Choosing moments to bound the energy of a seven-site cluster with eight bonds in the attractive Hubbard model

The seven sites have one orbital each, and the eight bonds are 1–2–3–4–5, 6–7, 1–3, 1–6 and 2–5. The Hamiltonian is H = −t Σ hᵢⱼ + U Σ nᵢ↑nᵢ↓, where hᵢⱼ = Σσ (c†ᵢσ cⱼσ + h.c.) hops along a bond. Here t = 1 and U = −4, so energies are in units of t.

E₀ is the lowest energy of this finite lattice model with eight electrons. Which of 12 families of constraints raise a lower bound on it most?

Bounds are rounded outwards (lower ones down, upper ones up), and in the table of candidates, shares between 1.5% and 2% are rounded down. Unless stated otherwise, gaps and percentages come from the printed numbers.

The one-electron levels are −2.577, −1.292, −0.522, 0, 0.668, 1.723 and 2, so eight free electrons close a shell below a gap of 0.668, at a total of −8.78. With the interaction, the best determinant found gives E₀ ≤ −19.1131, and a Lanczos vector of spin 0 over 1225 determinants gives E₀ ≤ −20.1796. Their difference, 1.0665, serves as the correlation energy.

A ground state makes the matrix ⟨A†B⟩ positive semidefinite for A, B in any list of operators, and has ⟨A†(Σnᵢ − 8)⟩ = 0, so the least ⟨H⟩ under these conditions is a lower bound. The first list has 1, cᵢσ, nᵢ, nᵢ↑nᵢ↓, cᵢ↑cᵢ↓, the spins Sᵢ and their adjoints. Averaging over spin rotations and the symmetry (2↔3, 4↔5) leaves 99 unknown moments, and the bound is −24.7824, which up to rounding is the free value plus U for four pairs. No state has the optimal moments found. They make site 6 empty, single and double with probabilities p₀ = 0.494, p₁ = 0.000 and p₂ = 0.506, for which Cauchy–Schwarz limits √(⟨h₁₆⟩² + ⟨h₆₇⟩²) to √(8p₁)(√p₀ + √p₂) = 0.00, yet they have √(0.843² + 1.805²) = 1.99.

At site 1 the equations of motion are
  [c₁↑, H] = −c₂↑ − c₃↑ − c₆↑ − 4n₁↓c₁↑,
  [n₁↓c₁↑, H] = −4n₁↓c₁↑ − (n₁↓c₂↑ − S⁻₁c₂↓ + c†₂↓c₁↑c₁↓) − (n₁↓c₃↑ − S⁻₁c₃↓ + c†₃↓c₁↑c₁↓) − (n₁↓c₆↑ − S⁻₁c₆↓ + c†₆↓c₁↑c₁↓).
They suggest some of these 12 candidates, each taken together with adjoints, spin-rotated images and i ↔ j:
- Hubbard operators: nᵢ↓cᵢ↑ on the 7 sites
- spin-flip hops: c†ᵢ↑cⱼ↓ on the 8 bonds
- singlet pairs: cᵢ↑cⱼ↓ − cᵢ↓cⱼ↑ on the 8 bonds
- spin-dressed electrons: Sᶻᵢcⱼ↑ + S⁻ᵢcⱼ↓ on the 8 bonds
- charge-dressed electrons: nᵢcⱼ↑ on the 8 bonds
- pair-dressed holes: c†ⱼ↓cᵢ↑cᵢ↓ on the 8 bonds
- exchange operators: Sᵢ·Sⱼ on the 8 bonds
- distant charge dressings: nᵢcₖ↑ on the 7 pairs i, k two bonds apart
- distant pair dressings: c†ₖ↓cᵢ↑cᵢ↓ on the 7 pairs i, k two bonds apart
- two-site density matrices: ρ ⪰ 0 on the 8 bonds
- three-site density matrices: ρ ⪰ 0 on the 10 connected triples
- stationarity conditions: ⟨[H, A†B]⟩ = 0, true of any eigenstate, for A and B of the form cᵢ↑ or nᵢ↓cᵢ↑

Each round tries every candidate left. The table gives the share of the remaining gap that it closes, and the best is kept. A row ends when its family is kept. We stop after six rounds. Figures for sets whose bounds aren't printed use unrounded values.

candidate | round 1 | round 2 | round 3 | round 4 | round 5 | round 6
Hubbard operators | 87%
spin-flip hops | 59% | 0.1% | 20% | 10% | 4% | 0%
singlet pairs | 0% | 0% | 0% | <0.1% | 0.1% | 0%
spin-dressed electrons | 58% | 22% | 27% | 26% | 33%
charge-dressed electrons | 0% | 35% | 31%
pair-dressed holes | 0% | 19% | 30% | 44%
exchange operators | 0% | 0% | 0.4% | <0.1% | 0% | 0%
distant charge dressings | 0% | 17% | 9% | 16% | 27% | 28%
distant pair dressings | 0% | 11% | 14% | 29% | 27% | 28%
two-site density matrices | 46% | 1.5% | 0% | 0% | 0% | 0%
three-site density matrices | 81% | 49%
stationarity conditions | 0% | 1% | 14% | 11% | 8% | 15%

round | added | moments | largest block | seconds for the kept set | E₀ ≥ | gap/correlation energy
1 | Hubbard operators | 136 | 10 | 0.04 | −20.7915 | 57%
2 | three-site density matrices | 518 | 10 | 0.3 | −20.4935 | 29%
3 | charge-dressed electrons | 588 | 20 | 0.3 | −20.3974 | 20%
4 | pair-dressed holes | 721 | 30 | 0.8 | −20.3014 | 11%
5 | spin-dressed electrons | 916 | 40 | 1.2 | −20.2618 | 7.7%
6 | distant charge dressings | 1137 | 47 | 1.3 | −20.2387 | 5.5%

The charge-dressed electrons work together with the Hubbard operators: they raise the bound by under 0.001 in round 1, but by 0.216 in round 2. Once the Hubbard operators are in, the gain from three-site density matrices falls from 3.724 to 0.2980. Leaving one family out of the final set multiplies its gap by 4.0 (Hubbard operators), 1.32 (three-site density matrices), 1.77 (charge-dressed electrons), 2.1 (pair-dressed holes), 1.51 (spin-dressed electrons) and 1.39 (distant charge dressings).

Here are some uncertified moments of the optima found, beside the symmetry-averaged trial state's. Spin correlations are left out where the energy needn't fix them yet.

moment | round 1 | round 2 | round 6 | trial state
⟨n₁⟩ | 0.961 | 1.007 | 0.936 | 0.908
⟨n₂⟩ | 1.025 | 0.987 | 1.007 | 1.011
⟨n₄⟩ | 1.324 | 1.351 | 1.464 | 1.520
⟨n₆⟩ | 1.095 | 1.104 | 1.055 | 1.042
⟨n₇⟩ | 1.245 | 1.211 | 1.068 | 0.989
⟨n₁↑n₁↓⟩ | 0.373 | 0.385 | 0.346 | 0.329
⟨n₂↑n₂↓⟩ | 0.417 | 0.393 | 0.388 | 0.385
⟨n₄↑n₄↓⟩ | 0.585 | 0.595 | 0.650 | 0.678
⟨n₆↑n₆↓⟩ | 0.454 | 0.447 | 0.430 | 0.424
⟨n₇↑n₇↓⟩ | 0.568 | 0.548 | 0.465 | 0.421
⟨h₁₂⟩ | 0.890 | 0.903 | 0.936 | 0.967
⟨h₁₆⟩ | 0.913 | 0.984 | 0.750 | 0.663
⟨h₂₃⟩ | 0.702 | 0.631 | 0.571 | 0.552
⟨h₂₅⟩ | 0.905 | 0.914 | 0.956 | 0.972
⟨h₄₅⟩ | 0.843 | 0.761 | 0.630 | 0.580
⟨h₆₇⟩ | 1.148 | 1.064 | 1.230 | 1.314
⟨S₁·S₂⟩ | – | −0.061 | −0.061 | −0.064
⟨S₁·S₆⟩ | – | −0.078 | −0.042 | −0.037
⟨S₂·S₃⟩ | – | −0.041 | −0.032 | −0.032
⟨S₂·S₅⟩ | – | −0.059 | −0.061 | −0.063
⟨S₄·S₅⟩ | – | −0.051 | −0.037 | −0.034
⟨S₆·S₇⟩ | – | −0.076 | −0.091 | −0.098

With the multipliers checked in interval arithmetic, the families kept give −20.2387 ≤ E₀ ≤ −20.1796. For other values of U, here is the bracket with the first list and Hubbard operators, and the share of it that one more family closes.

U | −8 | −2 | 1 | 2 | 4 | 8 | 16
E₀ ≤ | −34.419 | −13.994 | −6.573 | −4.617 | −1.320 | 3.922 | 12.739
E₀ ≥ | −35.118 | −14.298 | −6.711 | −5.023 | −2.168 | 2.646 | 11.225
spin-flip hops | 0% | 0.1% | 0% | 0% | 0% | 0% | 0%
singlet pairs | 0% | 0% | 0% | 0% | 0.1% | 0% | 0%
spin-dressed electrons | 15% | 33% | 72% | 69% | 63% | 62% | 64%
charge-dressed electrons | 40% | 38% | 43% | 28% | 24% | 30% | 42%
pair-dressed holes | 22% | 22% | 22% | 12% | 7% | 4% | 2%
exchange operators | 0% | 0% | 0% | 0% | 0% | 0% | 0%
distant charge dressings | 10% | 24% | 24% | 17% | 11% | 9% | 8%
distant pair dressings | 6% | 19% | 24% | 19% | 13% | 7% | 3%
two-site density matrices | 1% | 2% | 11% | 12% | 16% | 34% | 57%
three-site density matrices | 51% | 52% | 57% | 62% | 65% | 72% | 79%
stationarity conditions | 1% | 1% | 1% | 1% | 1% | 1% | 0.5%